Ground state of a quantum graph with two independent loops and seven Dirichlet ends

The wires are AB, BC, BD, BE, CF, EG, FH, FI, GH, GJ, IJ, AO, AO, CO, EO, HO, IO, JO of length 1. On each, the Hamiltonian is −d²/dx². At an end marked O, ψ = 0. At the vertices A to J, ψ is continuous and its outgoing slopes add up to zero. Bound the lowest level λ₁.

Bounds are rounded outwards (lower ones down, upper ones up), and the tabulated energies are rounded up. Gaps come from the printed bounds.

The total length is 18, and cutting BD would isolate a part from O, so rearrangement onto an interval with one free end gives λ₁ ≥ π²/1296 ≥ 0.00761.

The torsion function w solves −w″ = 1. Its vertex values, named after the vertices, obey Σ(own − neighbour's)/ℓ = Σℓ/2, summed over a vertex's wires, of lengths ℓ:

6A − 2B = 3
−A + 4B − C − D − E = 2
−2B + 6C − 2F = 3
−2B + 2D = 1
−2B + 6E − 2G = 3
−2C + 6F − 2H − 2I = 3
−2E + 6G − 2H − 2J = 3
−2F − 2G + 6H = 3
−2F + 6I − 2J = 3
−2G − 2I + 6J = 3

So (A, B, C, D, E, F, G, H, I, J) = (74, 147, 121, 172, 121, 141, 141, 119, 108, 108)/50.

wire | ℓ | w, with x from the first end | maximum | ∫w | ∫w²
AB | 1 | 37/25 + 49x/25 − x²/2 | 2.940 at B | 2.2933 | 5.438
BC | 1 | 147/50 − x/50 − x²/2 | 2.940 at B | 2.7633 | 7.660
BD | 1 | 147/50 + x − x²/2 | 86/25 at D | 3.2733 | 10.737
BE | 1 | 147/50 − x/50 − x²/2 | 2.940 at B | 2.7633 | 7.660
CF | 1 | 121/50 + 9x/10 − x²/2 | 113/40 at x = 9/10 | 2.7033 | 7.323
EG | 1 | 121/50 + 9x/10 − x²/2 | 113/40 at x = 9/10 | 2.7033 | 7.323
FH | 1 | 141/50 + 3x/50 − x²/2 | 2.822 at x = 3/50 | 2.6833 | 7.218
FI | 1 | 141/50 − 4x/25 − x²/2 | 2.820 at F | 2.5733 | 6.660
GH | 1 | 141/50 + 3x/50 − x²/2 | 2.822 at x = 3/50 | 2.6833 | 7.218
GJ | 1 | 141/50 − 4x/25 − x²/2 | 2.820 at G | 2.5733 | 6.660
IJ | 1 | 54/25 + x/2 − x²/2 | 2.285 at x = 1/2 | 2.2433 | 5.034
AO | 1 | 37/25 − 49x/50 − x²/2 | 37/25 at A | 0.8233 | 0.862
AO | 1 | 37/25 − 49x/50 − x²/2 | 37/25 at A | 0.8233 | 0.862
CO | 1 | 121/50 − 48x/25 − x²/2 | 2.420 at C | 1.2933 | 2.162
EO | 1 | 121/50 − 48x/25 − x²/2 | 2.420 at E | 1.2933 | 2.162
HO | 1 | 119/50 − 47x/25 − x²/2 | 2.380 at H | 1.2733 | 2.095
IO | 1 | 54/25 − 83x/50 − x²/2 | 54/25 at I | 1.1633 | 1.744
JO | 1 | 54/25 − 83x/50 − x²/2 | 54/25 at J | 1.1633 | 1.744

For a positive function, the least value of −w″/w is a lower bound (Barta), so λ₁ ≥ 1/max w ≥ 0.2906. As a trial state, w gives λ₁ ≤ ∫w/∫w² ≈ 37.09/90.56, at most 0.4096.

Grounding one more vertex (ψ = 0 there) gives a lowest level of at most λ₂. The new torsion function peaks at 2.763 for A, 2.205 for B, 2.365 for C, 2.563 for D, 2.365 for E, 2.843 for F, 2.843 for G, 113/37 for H, 3.169 for I and 3.169 for J. With B grounded it has A = 1/2, C = 11/9, D = 1/2, E = 11/9, F = 13/6, G = 13/6, H = 35/18, I = 11/6, J = 11/6 and peaks on FH and on GH, so Barta gives λ₂ ≥ 0.453.

With more digits, the energy of w is 37.090/90.559 ≈ 0.40957, and its variance is 18/90.559 − 0.40957² ≈ 0.03102. Temple's bound is 0.40957 − 0.03102/(0.453 − 0.40957), which leaves nothing. Each further step solves −v″ = w and replaces w by v. The table gives its energy and variance, and Temple's bound both with λ₂ ≥ 0.453 and with λ₂ ≥ 0.794, which an exact count of levels proves.

step | upper | variance | lower, with 0.453 | with 0.794 | smaller gap/upper | time so far
1 | 0.40957 | 0.03102 | no bound | 0.3288 | 20% | <1 ms
2 | 0.40367 | 0.00032 | 0.39718 | 0.40285 | 0.20% | 3 ms
3 | 0.4034052 | 2.783×10⁻⁵ | 0.402844 | 0.403333 | 0.018% | 5 ms
4 | 0.4033608 | 5.8×10⁻⁶ | 0.403243 | 0.403345 | 0.0039% | 8 ms